Ground-state bootstrap of a loop of three Josephson junctions

Superconducting islands 1 and 2 and the ground, 0, are joined by the junctions 1–0 (two pairs at a time), 1–2 (area 2, flux phase π/2) and 2–0. A junction of the default area, 1, has capacitance C and Josephson energy 3, in units of e²/2C. H = 4nᵀc⁻¹n + V, where c is the capacitance matrix in units of C, nⱼ = −i ∂/∂φⱼ counts Cooper pairs, with no cut-off, and
  V = −3 cos φ₂ − 3 cos 2φ₁ + 6 sin(φ₁ − φ₂).
Bound the ground energy E₀ on both sides.

Bounds, including derived ones, are rounded outwards (lower ones down, upper ones up). Gaps and growth factors come from the printed numbers.

Here c = [3, −2; −2, 3], so the charging energy is 2.4n₁² + 3.2n₁n₂ + 2.4n₂². The ground state is invariant under (φ₁, φ₂) → (−φ₁ + π, −φ₂). For an angle θ, write i[H, θ] = 2κm with [θ, m] = i, and V′ = i[m, V]. The stationarity of m sin tθ is the recursion 2κt⟨m cos tθ m⟩ = ⟨V′ sin tθ⟩ − ½κt³⟨cos tθ⟩. For instance, at t = 1:
  θ = 2φ₁: κ = 9.6, m = (3n₁ + 2n₂)/6, V′ = sin φ₂ + 3 sin 2φ₁ + cos(φ₁ − φ₂)
    ⟨m cos θ m⟩ = (15 − 48⟨cos 2φ₁⟩ + 5⟨sin(φ₁ + φ₂)⟩ − 5⟨cos(2φ₁ + φ₂)⟩ + 5⟨cos(2φ₁ − φ₂)⟩ − 15⟨cos 4φ₁⟩ + 5⟨sin(3φ₁ − φ₂)⟩)/192
  θ = φ₁ − φ₂: κ = 1.6, m = 0.5n₁ − 0.5n₂, V′ = −1.5 sin φ₂ + 3 sin 2φ₁ + 6 cos(φ₁ − φ₂)
    ⟨m cos θ m⟩ = (15⟨cos φ₁⟩ + 30⟨cos(φ₁ + φ₂)⟩ − 16⟨cos(φ₁ − φ₂)⟩ − 15⟨cos(φ₁ − 2φ₂)⟩ − 30⟨cos(3φ₁ − φ₂)⟩ + 60⟨sin(2φ₁ − 2φ₂)⟩)/64
  θ = φ₂: κ = 2.4, m = (2n₁ + 3n₂)/3, V′ = 3 sin φ₂ + 4 sin 2φ₁ − 2 cos(φ₁ − φ₂)
    ⟨m cos θ m⟩ = (15 − 10⟨sin φ₁⟩ − 12⟨cos φ₂⟩ − 15⟨cos 2φ₂⟩ − 20⟨cos(2φ₁ + φ₂)⟩ + 20⟨cos(2φ₁ − φ₂)⟩ + 10⟨sin(φ₁ − 2φ₂)⟩)/48

For a real periodic F, H is the local energy ε = (H exp F)/exp F plus a positive form in the operators ∂ⱼ − ∂ⱼF. Take
  F = 0.4 cos φ₂ + 0.2 cos 2φ₁ − sin(φ₁ − φ₂)
  ∂₁F = −0.4 sin 2φ₁ − cos(φ₁ − φ₂)
  ∂₂F = −0.4 sin φ₂ + cos(φ₁ − φ₂)
  ε = −1.184 + 0.32 sin φ₁ − 2.04 cos φ₂ − 1.08 cos 2φ₁ − 0.32 sin(φ₁ + φ₂) + 4.4 sin(φ₁ − φ₂) + 0.192 cos 2φ₂ + 0.256 cos(2φ₁ + φ₂) − 0.256 cos(2φ₁ − φ₂) − 0.32 sin(φ₁ − 2φ₂) + 0.192 cos 4φ₁ − 0.32 sin(3φ₁ − φ₂) − 0.8 cos(2φ₁ − 2φ₂)
A sum of squares proves ε ≥ −6.4, so E₀ ≥ −6.4. With more harmonics,
  F = 0.09 sin φ₁ + 0.64 cos φ₂ + 0.2 cos 2φ₁ + 0.04 sin(φ₁ + φ₂) − 1.43 sin(φ₁ − φ₂) + 0.03 sin(φ₁ − 2φ₂) + 0.06 cos(2φ₁ − 2φ₂)
  ε = −2.3496 + 0.9408 sin φ₁ − 1.27248 cos φ₂ − 1.08972 cos 2φ₁ − 0.04544 sin(φ₁ + φ₂) + 3.34784 sin(φ₁ − φ₂) + 0.45528 cos 2φ₂ + 0.0864 sin 3φ₁ + 0.3952 cos(2φ₁ + φ₂) − 0.36328 cos(2φ₁ − φ₂) + 0.0928 sin(φ₁ + 2φ₂) − 0.55552 sin(φ₁ − 2φ₂) + 0.0048 cos 3φ₂ + 0.192 cos 4φ₁ + 0.064 sin(3φ₁ + φ₂) − 0.4576 sin(3φ₁ − φ₂) − 0.0064 cos(2φ₁ + 2φ₂) − 1.24976 cos(2φ₁ − 2φ₂) + 0.06144 sin(φ₁ − 3φ₂) − 0.00096 sin(3φ₁ − 2φ₂) + 0.1644 cos(2φ₁ − 3φ₂) + 0.0384 cos(4φ₁ − 2φ₂) − 0.27456 sin(3φ₁ − 3φ₂) − 0.00252 cos(2φ₁ − 4φ₂) + 0.00864 sin(3φ₁ − 4φ₂) + 0.01152 cos(4φ₁ − 4φ₂)
Now ε ≥ −5.87, so E₀ ≥ −5.87.

At level L, an operator O combines products of up to L of V's exponentials, and of up to L − 1 with one nⱼ. Every state has ⟨O†O⟩ ≥ 0, and the ground state is stationary and has ⟨O†[H, O]⟩ ≥ 0 too. The least and greatest ⟨H⟩ that they allow bound E₀, by exactly checked semidefinite duals. The gap is from the lower bound to the best trial energy, relative to the zero-point energy, E₀ − min V ≈ 4.66.

L | operators | lower, from ⟨O†O⟩ alone | lower | upper | gap | seconds
1 | 9 | −7.09 | −6.80 | none | 0.32 | 0.08
2 | 39 | −5.365 | −5.338 | −3.80 | 0.0023 | 0.6
3 | 103 | −5.3323 | −5.327178 | −4.85 | 2.0×10⁻⁵ | 12

Trial states give E₀ ≤ −3.52 (a product state) and E₀ ≤ −5.327085 (all |nⱼ| ≤ 15). With constraints left out at level 2:

restriction | lower | distance from the best trial energy grows by
no exponential multiplies an nⱼ | −5.407 | ×7.3
only multiples of one term's angle | −5.378 | ×4.7
no new operator uses 2φ₁ | −5.399 | ×6.6
no new operator uses φ₁ − φ₂ | −5.46 | ×12
no new operator uses φ₂ | −5.413 | ×7.9

The constraints bound other means too. The last two columns are uncertified.

mean of | certified at level 2, with ⟨H⟩ ≤ the trial energy | an optimum of ⟨O†O⟩ ≥ 0 at level 1 | product state
cos 2φ₁ | [0.187, 0.216] | 0.52 | 0.35
sin(φ₁ − φ₂) | [−0.7939, −0.7873] | −0.84 | −0.57
cos φ₂ | [0.526, 0.561] | 0.77 | 0.57
n₁² | [0.650, 0.682] | 0.70 | 0.59
n₁n₂ | [−0.562, −0.539] | −0.47 | 0 within 10⁻⁴
n₂² | [0.742, 0.773] | 0.67 | 0.51

O = −sin φ₂ + 0.1 sin 2φ₁ − 0.8 cos(φ₁ − φ₂) has zero mean, ⟨O[H, O]⟩ ≤ 1.459 and ⟨O²⟩ ≥ 0.764, so E₁ − E₀ ≤ 1.910 (diagonalization gives 1.334). The harmonic approximation min V + ½Σω, with min V ≈ −9.985 and ω ≈ 4.38, 7.71, gives −3.94, which is provably too high.